Bose–Hubbard model on the edge-centred triangular lattice at filling 1

Each site of the infinite edge-centred triangular lattice (a B site divides each bond of a triangular lattice of A sites) holds any number of bosons, n = b†b. An A site (1/4 of all) has 6 neighbours, and a B site has 2 neighbours.
H = −Σ_⟨ij⟩ K_ij + Σ u_i, with K_ij = b_i†b_j + h.c. and u = 15n(n − 1), to which B sites add −30n.
Bound e, the lowest energy per site at mean density ⟨n⟩ = 1.

Bounds and percentage ranges are rounded outwards (lower ends down, upper ends up). Gaps and other percentages come from the printed numbers.

Anderson's bound writes H as a sum of overlapping cluster Hamiltonians h, each at least its lowest level. A chemical potential handles the density: replacing u by v = u + 4.9n shifts e by 4.9. Each h conserves N = Σ n, so small N can be diagonalized (levels at or near the minimum are rounded down, to certified floors). For the tail of large N, h is bounded by a sum of one-site floors, since ±K_ij ≤ n_i + n_j.
A bond, from A to B, has h = −K₁₂ + (1/6)v₁ + ½v₂. On |0, 2⟩, |1, 1⟩, |2, 0⟩ it is [−10.1, −√2, 0; −√2, −176/15, −√2; 0, −√2, 199/30]. For N = 0…2 the lowest levels are 0, −12.624, −12.6283. For whole n the floor is 2.5n² − (161/60)n ≥ 2n − 131/60 on A and 7.5n² − 21.05n ≥ 2n − 16.1 on B, so h ≥ 2N − 1097/60, which is at least −12.2834 from N = 3 on. So e ≥ −4.9 + 3/2 × (−12.6283) ≥ −23.843.

For the star of bonds around an A site, let h be u + 2.6n at the centre, plus the mean of 3u + 7.8n − 6K over its 6 neighbours. For N = 0…13 the lowest levels are 0, −14.06, −28.003, −41.829, −55.538, −69.125, −82.582, −84.077, −84.0785, −83.442, −82.297, −80.635, −78.302, −73.878. For whole n the floor is 15n² − 18.4n ≥ 12n − 15.4 on the centre and 7.5n² − 22.2n ≥ 12n − 38.4 on each of 6 tips, so h ≥ 12N − 245.8, which is at least −77.8 from N = 14 on. The stars add up to H with u replaced by u + 2.6n, so e ≥ −2.6 + 1/4 × (−84.0785) ≥ −23.620.

Trial states bound e from above. The best Gutzwiller product of one-site states that was found has probabilities P(0), P(1), … ≈ 0.608, 0.385, 0.007, <0.001, … with |⟨b⟩| = 0.56 on A, and 0.001, 0.798, 0.200, 0.001, <0.001, … with |⟨b⟩| = 0.62 on B. From its unrounded amplitudes, on-site energy −22.4017 and hopping −1.0348 give e ≤ −23.436. Products of clusters of 2 and 1 sites, holding 1/6 of the bonds, give −23.448. Those of 4 sites, holding 1/2 of the bonds, give −23.474.

In the table, a cluster's bonds first have equal weights within a class, each with its share of its ends. Then each u, n and bond gets its own weight. The chemical potential is optimized for every entry. Sectors up to the listed N (lower for a row's smaller clusters) are certified one by one, on symmetric states, which hold the lowest level by Perron–Frobenius. A double star is a bond and every bond that touches it. Gaps from the reweighted bounds to −23.474 are relative to T = 1.08, the size of the hopping energy in the cluster product.
clusters | sites | N ≤ | states in the largest sector | e ≥ (equal) | e ≥ (reweighted) | gap | seconds
bonds | 2 | 24 | 25 | −23.841 | −23.841 | 34% | 0.08
hexagons | 6 | 11 | 784 | −23.663 | −23.663 | 18% | 0.2
stars | 7, 3 | 13 | 298 | −23.662 | −23.620 | 14% | 0.4
double stars | 8 | 17 | 11365 | −23.635 | −23.616 | 13% | 4

Once averaged over the lattice's symmetries, a state has the same ⟨n⟩, ⟨u⟩ and ⟨K⟩ throughout each class, and reweighting exploits that. The optimum of the equally weighted double stars has these uncertified averages:
part | averages | its best share of the class's u or K
α: 1 B site of degree 2 | ⟨n⟩ = 1.24, ⟨u⟩ = −29.92 | 0.31
β: 1 A site of degree 6 | ⟨n⟩ = 0.45, ⟨u⟩ = 0.19 | 0.98
γ: 5 B sites of degree 1 | ⟨n⟩ = 1.15, ⟨u⟩ = −29.93 | 0.69
δ: 1 A site of degree 1 | ⟨n⟩ = 0.54, ⟨u⟩ = 0.08 | 0.02
1 bond α–β | ⟨K⟩ = 0.76 | 0.22
5 bonds β–γ | ⟨K⟩ = 0.79 | 0.71
1 bond α–δ | ⟨K⟩ = 1.08 | 0.07
After reweighting, ⟨u⟩ = −29.92 on B sites, ⟨u⟩ = 0.18 to 0.20 on A sites and ⟨K⟩ = 0.81 on bonds. Leaving the weights of n, of u or of the bonds unoptimized gives −23.617, −23.620 or −23.625. With all weights free, also making equivalent sites agree on every P(n) up to n = 4 adds nothing visible. Thus −23.616 ≤ e ≤ −23.474, and the Gutzwiller bound is too high by 3.5% to 17% of T.

With the hopping scaled by s, using reweighted stars:
s | e ≥ | Gutzwiller e ≤ | its largest |⟨b⟩|
1/4 | −22.758 | −22.715 | 0.59
1/2 | −23.032 | −22.943 | 0.60
3/4 | −23.319 | −23.183 | 0.61
5/4 | −23.935 | −23.701 | 0.63
3/2 | −24.262 | −23.977 | 0.64
2 | −24.955 | −24.565 | 0.66
As e is concave in s, the true hopping energy at s = 1 is at least (−24.955 + 23.474)/1 = −1.481 and at most (−23.474 + 22.758)/0.75 < −0.954.